Anticommutators of three-fermion operators for the Hubbard model on a tree of seven sites

The number of electrons is free. H is the hopping below for each spin, plus U(n↑ − ½)(n↓ − ½) on each site. Enclose the lowest eigenvalue E₀ for
  (a) the hopping (−2c₁†c₂ − 2c₂†c₃ − c₃†c₄ − 3c₃†c₅ − 3c₅†c₆ − c₆†c₇ + h.c.), with U = 16, 24, 16, 16, 16, 24, 24 site by site
  (b) the hopping (−3c₁†c₂ − 3c₂†c₃ − 4c₃†c₄ − 2c₃†c₅ − 4c₅†c₆ − 3c₆†c₇ + h.c.), with U = 8, 24, 24, 8, 8, 24, 8 site by site
  (c) the hopping (−3c₁†c₂ − 4c₂†c₃ − 3c₃†c₄ − 4c₃†c₅ − c₅†c₆ − c₆†c₇ + h.c.), with U = 24
  (d) the hopping (−4c₁†c₂ − 4c₂†c₃ − 4c₃†c₄ − c₃†c₅ − 2c₅†c₆ − 2c₆†c₇ + h.c.), with U = 24, 24, 32, 32, 32, 24, 24 site by site

Bounds are rounded outwards (lower ones down, upper ones up). Percentages come from the rounded numbers as printed.

(a) For the annihilator χ of one site and spin, let ζ = 2n − 1 for the opposite spin there. Let η be (U/8)ζχ plus each neighbour's annihilator times a share of that bond's hopping. Then η†η + ηη† is the number r², the sum of the squared coefficients. With A = rχ + η and B = rχ − η, A†A + BB† = 2r(r + K), where K is the site's shares of the bonds plus half its interaction. So K ≥ −r. Take
  at c₁, η = 2ζc₁ − c₂, r² = 4 + 1 = 5
  at c₂, η = 3ζc₂ − c₁ − c₃, r² = 9 + 1 + 1 = 11
  at c₃, η = 2ζc₃ − c₂ − (1/2)c₄ − (3/2)c₅, r² = 4 + 1 + 1/4 + 9/4 = 15/2
  at c₄, η = 2ζc₄ − (1/2)c₃, r² = 4 + 1/4 = 17/4
  at c₅, η = 2ζc₅ − (3/2)c₃ − (3/2)c₆, r² = 4 + 9/4 + 9/4 = 17/2
  at c₆, η = 3ζc₆ − (3/2)c₅ − (1/2)c₇, r² = 9 + 9/4 + 1/4 = 23/2
  at c₇, η = 3ζc₇ − (1/2)c₆, r² = 9 + 1/4 = 37/4
Each bond's two shares add up to its hopping, so H is the sum of the K over sites and spins, and E₀ ≥ −2(√5 + √11 + √30/2 + √17/2 + √34/2 + √46/2 + √37/2) ≥ −39.4018.

For an upper bound, use a product of dimers, between which hopping has mean 0. A dimer with hopping t and repulsions U and U′ has the ground-state energy −√(4t² + (U + U′)²/16), and a lone electron has −U/4. Take the dimers 1–2, 3–5 and 6–7, and one electron on each remaining site. Then E₀ ≤ −√(16 + 100) − √(36 + 64) − √(4 + 144) − 4 = −14 − 2√29 − 2√37 ≤ −36.9358.

Hence −39.4018 ≤ E₀ ≤ −36.9358, a gap of 84% of the trial energy's depth below the level of separate atoms (at −34).

(b) Take
  at c₁, η = ζc₁ − (1/2)c₂, r² = 1 + 1/4 = 5/4
  at c₂, η = 3ζc₂ − (5/2)c₁ − (3/2)c₃, r² = 9 + 25/4 + 9/4 = 35/2
  at c₃, η = 3ζc₃ − (3/2)c₂ − 3c₄ − (3/2)c₅, r² = 9 + 9/4 + 9 + 9/4 = 45/2
  at c₄, η = ζc₄ − c₃, r² = 1 + 1 = 2
  at c₅, η = ζc₅ − (1/2)c₃ − c₆, r² = 1 + 1/4 + 1 = 9/4
  at c₆, η = 3ζc₆ − 3c₅ − (5/2)c₇, r² = 9 + 9 + 25/4 = 97/4
  at c₇, η = ζc₇ − (1/2)c₆, r² = 1 + 1/4 = 5/4
So E₀ ≥ −2(√5/2 + √70/2 + 3√10/2 + √2 + 3/2 + √97/2 + √5/2) = −3 − 2√2 − 2√5 − 3√10 − √70 − √97 ≥ −38.0029.

Take the dimers 1–2, 3–4 and 5–6, and one electron on each remaining site. Then E₀ ≤ −√(36 + 64) − √(64 + 64) − √(64 + 64) − 2 = −12 − 16√2 ≤ −34.6274.

Hence −38.0029 ≤ E₀ ≤ −34.6274, a gap of 39% of the trial energy's depth below the level of separate atoms (at −26).

(c) Take
  at c₁, η = 3ζc₁ − (3/2)c₂, r² = 9 + 9/4 = 45/4
  at c₂, η = 3ζc₂ − (3/2)c₁ − 2c₃, r² = 9 + 9/4 + 4 = 61/4
  at c₃, η = 3ζc₃ − 2c₂ − 2c₄ − (5/2)c₅, r² = 9 + 4 + 4 + 25/4 = 93/4
  at c₄, η = 3ζc₄ − c₃, r² = 9 + 1 = 10
  at c₅, η = 3ζc₅ − (3/2)c₃ − (1/2)c₆, r² = 9 + 9/4 + 1/4 = 23/2
  at c₆, η = 3ζc₆ − (1/2)c₅ − (1/2)c₇, r² = 9 + 1/4 + 1/4 = 19/2
  at c₇, η = 3ζc₇ − (1/2)c₆, r² = 9 + 1/4 = 37/4
So E₀ ≥ −2(3√5/2 + √61/2 + √93/2 + √10 + √46/2 + √38/2 + √37/2) ≥ −49.5162.

Take the dimers 1–2, 3–5 and 6–7, and one electron on each remaining site. Then E₀ ≤ −√(36 + 144) − √(64 + 144) − √(4 + 144) − 6 = −6 − 6√5 − 4√13 − 2√37 ≤ −46.0041.

Hence −49.5162 ≤ E₀ ≤ −46.0041, a gap of 88% of the trial energy's depth below the level of separate atoms (at −42).

(d) Take
  at c₁, η = 3ζc₁ − 2c₂, r² = 9 + 4 = 13
  at c₂, η = 3ζc₂ − 2c₁ − 2c₃, r² = 9 + 4 + 4 = 17
  at c₃, η = 4ζc₃ − 2c₂ − 2c₄ − (1/2)c₅, r² = 16 + 4 + 4 + 1/4 = 97/4
  at c₄, η = 4ζc₄ − 2c₃, r² = 16 + 4 = 20
  at c₅, η = 4ζc₅ − (1/2)c₃ − c₆, r² = 16 + 1/4 + 1 = 69/4
  at c₆, η = 3ζc₆ − c₅ − c₇, r² = 9 + 1 + 1 = 11
  at c₇, η = 3ζc₇ − c₆, r² = 9 + 1 = 10
So E₀ ≥ −2(√13 + √17 + √97/2 + 2√5 + √69/2 + √11 + √10) ≥ −55.5149.

Take the dimers 1–2, 3–4 and 6–7, and one electron on each remaining site. Then E₀ ≤ −√(64 + 144) − √(64 + 256) − √(16 + 144) − 8 = −8 − 8√5 − 4√10 − 4√13 ≤ −52.9598.

Hence −55.5149 ≤ E₀ ≤ −52.9598, a gap of 52% of the trial energy's depth below the level of separate atoms (at −48).